He⁺ in a spherical cavity with a metal wall: local-energy bounds

In atomic units, H = −½∇² − 2/r + 1/3 − 3/(36 − r²) acts in the 3D continuum region r < 6, with ψ = 0 at r = 6. The last two terms are the potentials of the charge that the nucleus and the electron induce on the grounded wall. Bound E, the lowest level with ℓ = 3, from both sides. Levels are counted within that sector.

Bounds are rounded outwards (lower ones down, upper ones up). Gaps come from the printed numbers.

Put r = 6x and write the radial function as r³ f(x). On 0 < x < 1,
  Hf = [−(x − x³)f″ − (8 − 8x²)f′ − (24 − 18x − 24x² + 24x³)f]/(72x − 72x³).
The boundary condition is f(1) = 0. If f > 0 inside, E lies between the extremes of the local energy e = Hf/f (Barta). For e to stay finite, f needs f′(0) = −3f(0) (the cusp) and f″(1) = −5f′(1).

For f = a₀ + a₁x + a₂x² + a₃x³ that means 3a₀ + a₁ = 0, a₀ + a₁ + a₂ + a₃ = 0 and 5a₁ + 12a₂ + 21a₃ = 0, so f = 1 − 3x + 3x² − x³ = (1 − x)(1 − 2x + x²). It has a multiple zero at an end, and gives no two-sided bound.

Degree 5 allows:
  f = (1 − x)(37 − 74x + 65x² − 30x³ + 6x⁴) = 37 − 111x + 139x² − 95x³ + 36x⁴ − 6x⁵,
  f′ = −111 + 278x − 285x² + 144x³ − 30x⁴,
  f″ = 278 − 570x + 432x² − 120x³,
  (72x − 72x³)·Hf = 828x − 2484x² + 2148x³ + 936x⁴ − 3240x⁵ + 2676x⁶ − 1008x⁷ + 144x⁸,
  e = (69 − 69x − 28x² + 91x³ − 60x⁴ + 12x⁵)/(222 − 222x − 54x² + 210x³ − 144x⁴ + 36x⁵).
Expand both polynomials in x^j(1 − x)^(5 − j):
j | numerator | denominator | ratio
0 | 69 | 222 | 0.3108
1 | 276 | 888 | 0.3108
2 | 386 | 1278 | 0.3020
3 | 283 | 936 | 0.3024
4 | 107 | 336 | 0.3185
5 | 15 | 48 | 0.3125
The denominators are positive, so f has no other zero and e is a weighted mean of the ratios. Rows 2 and 4 prove 0.3020 ≤ E ≤ 0.3185. Subdivision sharpens that to 0.3063 ≤ E ≤ 0.3137, with e least near x = 0.51.

Degree 6 does better:
  f = (1 − x)(131 − 262x + 232x² − 115x³ + 32x⁴ − 4x⁵) = 131 − 393x + 494x² − 347x³ + 147x⁴ − 36x⁵ + 4x⁶,
  f′ = −393 + 988x − 1041x² + 588x³ − 180x⁴ + 24x⁵,
  f″ = 988 − 2082x + 1764x² − 720x³ + 120x⁴,
  (72x − 72x³)·Hf = 2898x − 8520x² + 7068x³ + 3264x⁴ − 10518x⁵ + 8952x⁶ − 4008x⁷ + 960x⁸ − 96x⁹,
  e = (483 − 454x − 213x² + 572x³ − 396x⁴ + 128x⁵ − 16x⁶)/(1572 − 1572x − 360x² + 1404x³ − 996x⁴ + 336x⁵ − 48x⁶).
Expand both polynomials in x^j(1 − x)^(6 − j):
j | numerator | denominator | ratio
0 | 483 | 1572 | 0.30725
1 | 2444 | 7860 | 0.31094
2 | 4762 | 15360 | 0.31003
3 | 4840 | 15684 | 0.30859
4 | 2747 | 8916 | 0.30810
5 | 828 | 2688 | 0.30804
6 | 104 | 336 | 0.30952
Rows 0 and 1, rounded outwards, prove 0.30725 ≤ E ≤ 0.31095. Subdivision sharpens that to 0.30725 ≤ E ≤ 0.30964, with e least at x = 0.

The next level in the sector is Δ ≈ 0.705 higher. Polynomials fitted to flatten e about a numerical solution's energy, checked exactly, give:
degree | lower | upper | gap/Δ | seconds
5 | 0.3064 | 0.3113 | 0.0070 | 0.007
7 | 0.30857 | 0.30895 | 5.4e-4 | 0.01
9 | 0.308760 | 0.308772 | 1.7e-5 | 0.02
11 | 0.30876609 | 0.30876638 | 4.1e-7 | 0.02

At E ≈ 0.30877 the eigenfunction's series begins 1 − 3x + 3.76x² − 2.59x³ + 0.914x⁴ + 0.117x⁵, and f/131 begins 1 − 3x + 3.77x² − 2.65x³ + 1.12x⁴ − 0.275x⁵. The printed f of degree 6 has ⟨r⟩ ≈ 4.036, against 4.037 for the eigenfunction (both uncertified). Its bounds are 0.0034 Δ apart, while its mean energy is only 1.7e-7 Δ above E (from unrounded values).

The sector's lowest level of H + g/r is concave in g, with slope ⟨1/r⟩. Local-energy bounds put it above 0.33473 at g = 0.1, above 0.28267 at g = −0.1 and below 0.30877 at g = 0. The two chords give 0.2596 ≤ ⟨1/r⟩ ≤ 0.2610.